Completing the square for He₂H⁴⁺ as a bent triatomic

Nuclei 1–3, of charges 2, 1, 2, are fixed in the xy plane with R₁₂ = 1.5, R₂₃ = 1.5 and an angle of 45° at 2, which the x axis bisects. An electron in ℝ³, at distances r₁, r₂, r₃ from them, has H = −½Δ − 2/r₁ − 1/r₂ − 2/r₃ in atomic units. We bound its ground energy E from below by an inequality that holds point by point.

Bounds are rounded outwards (lower ones down, upper ones up). Gaps, and the percentages of them closed, come from the printed numbers.

For any real vector field F, ‖∇ψ + Fψ‖² ≥ 0 shows that E is at least the infimum of W = V + ½div F − ½|F|², V being H's potential. With unit vectors uᵢ pointing away from the nuclei, div uᵢ = 2/rᵢ. So F = 2u₁ + u₂ + 2u₃ cancels V exactly, but reaches |F| = 5 far away and proves only E ≥ −12.5.

The point group C₂v makes the sites within {1,3} equivalent. The distances are
site | to 1 | to 2 | to 3
1 | 0 | 1.5 | 1.15
2 | 1.5 | 0 | 1.5

Keep those cusps but let F = Σ fᵢuᵢ weaken with tᵢ = rᵢ/(rᵢ + 1.2). Then V + ½div F = Σ [(fᵢ − Zᵢ)/rᵢ + ½uᵢ·∇fᵢ], Zᵢ being the charges. Tuning the coefficients, and then searching among round ones nearby, gives
f₁ = 2 − 3t₁ − 3.5t₁² + 2t₁t₂ + 4.5t₁t₃,
f₂ = 1 − t₂ − t₂²,
and the others by symmetry. Far away every t is 1, so Σ fᵢ = 2×2 + (−1) = 3 and W = −4.5. At some nearer points, in floating point, with W from the two rounded columns before it:
point | all tᵢ | all fᵢ | V + ½div F | ½F² | W
centroid | 0.38 0.43 0.38 | 1.33 0.38 1.33 | −3.961 | 0.842 | −4.803
midway 1–3 | 0.32 0.54 0.32 | 1.48 0.18 1.48 | −4.188 | 0.016 | −4.204
midway 1–2 | 0.38 0.38 0.48 | 1.45 0.47 0.96 | −3.547 | 1.208 | −4.755
1.2 beyond 1, seen from the centroid | 0.50 0.69 0.65 | 1.77 −0.16 0.93 | −1.165 | 3.185 | −4.350
1.2 beyond 2, seen from the centroid | 0.69 0.50 0.69 | 1.10 0.25 1.10 | −1.309 | 2.861 | −4.170
At a nucleus W stays finite, but can depend on the direction of approach: −4.49 ± 0.42 at 1 and −4.70 ± 0.33 at 2. The lowest value that a search finds is −5.213, at the distances 0.59, 1.4, 1.1 from the nuclei. Points prove nothing between them, so interval arithmetic covers space, up to symmetry, with about 20000 boxes, and proves W ≥ −5.22 in all of them and beyond. Hence E ≥ −5.22.

W is concave in the coefficients, so tuning them is a convex problem. The proved floors below come from unrounded coefficients, tuned with a penalty on their size and a margin far away to spare boxes; the last column is the optimum without those, on sample points and uncertified. If ten million boxes give no proof, the penalty is raised, and the table counts only the last try. Gaps are measured from the top of −4.8521 ≤ E ≤ −4.8474, which 17 Sturmian shells give in 1.8 s.
terms in fᵢ | coefficients | E ≥ | gap/(−E) | boxes | time | optimum
tᵢ | 2 | −8.85 | 83% | 2000 | 0.3 s | −8.79
up to tᵢ² | 4 | −7.22 | 49% | 4000 | 0.2 s | −7.12
up to tᵢ⁴ | 8 | −5.79 | 19% | 40000 | 0.3 s | −5.77
up to tᵢ², tᵢtⱼ | 7 | −5.2 | 7.3% | 30000 | 0.6 s | −5.17
up to tᵢ³, tᵢtⱼ | 9 | −5.12 | 5.6% | 60000 | 0.7 s | −5.10
up to tᵢ⁴, tᵢtⱼ, tᵢ²tⱼ, tᵢtⱼ² | 17 | −4.912 | 1.3% | 700000 | 1.7 s | −4.911

From the optimum −7.12, two more powers of tᵢ close 59% of the gap, and the products tᵢtⱼ instead close 86%. Leaving out one product and its symmetric partners lowers the optimum −5.17 to −5.77 for t₁t₃ (1.15 apart) and −5.52 for t₁t₂ (1.5 apart).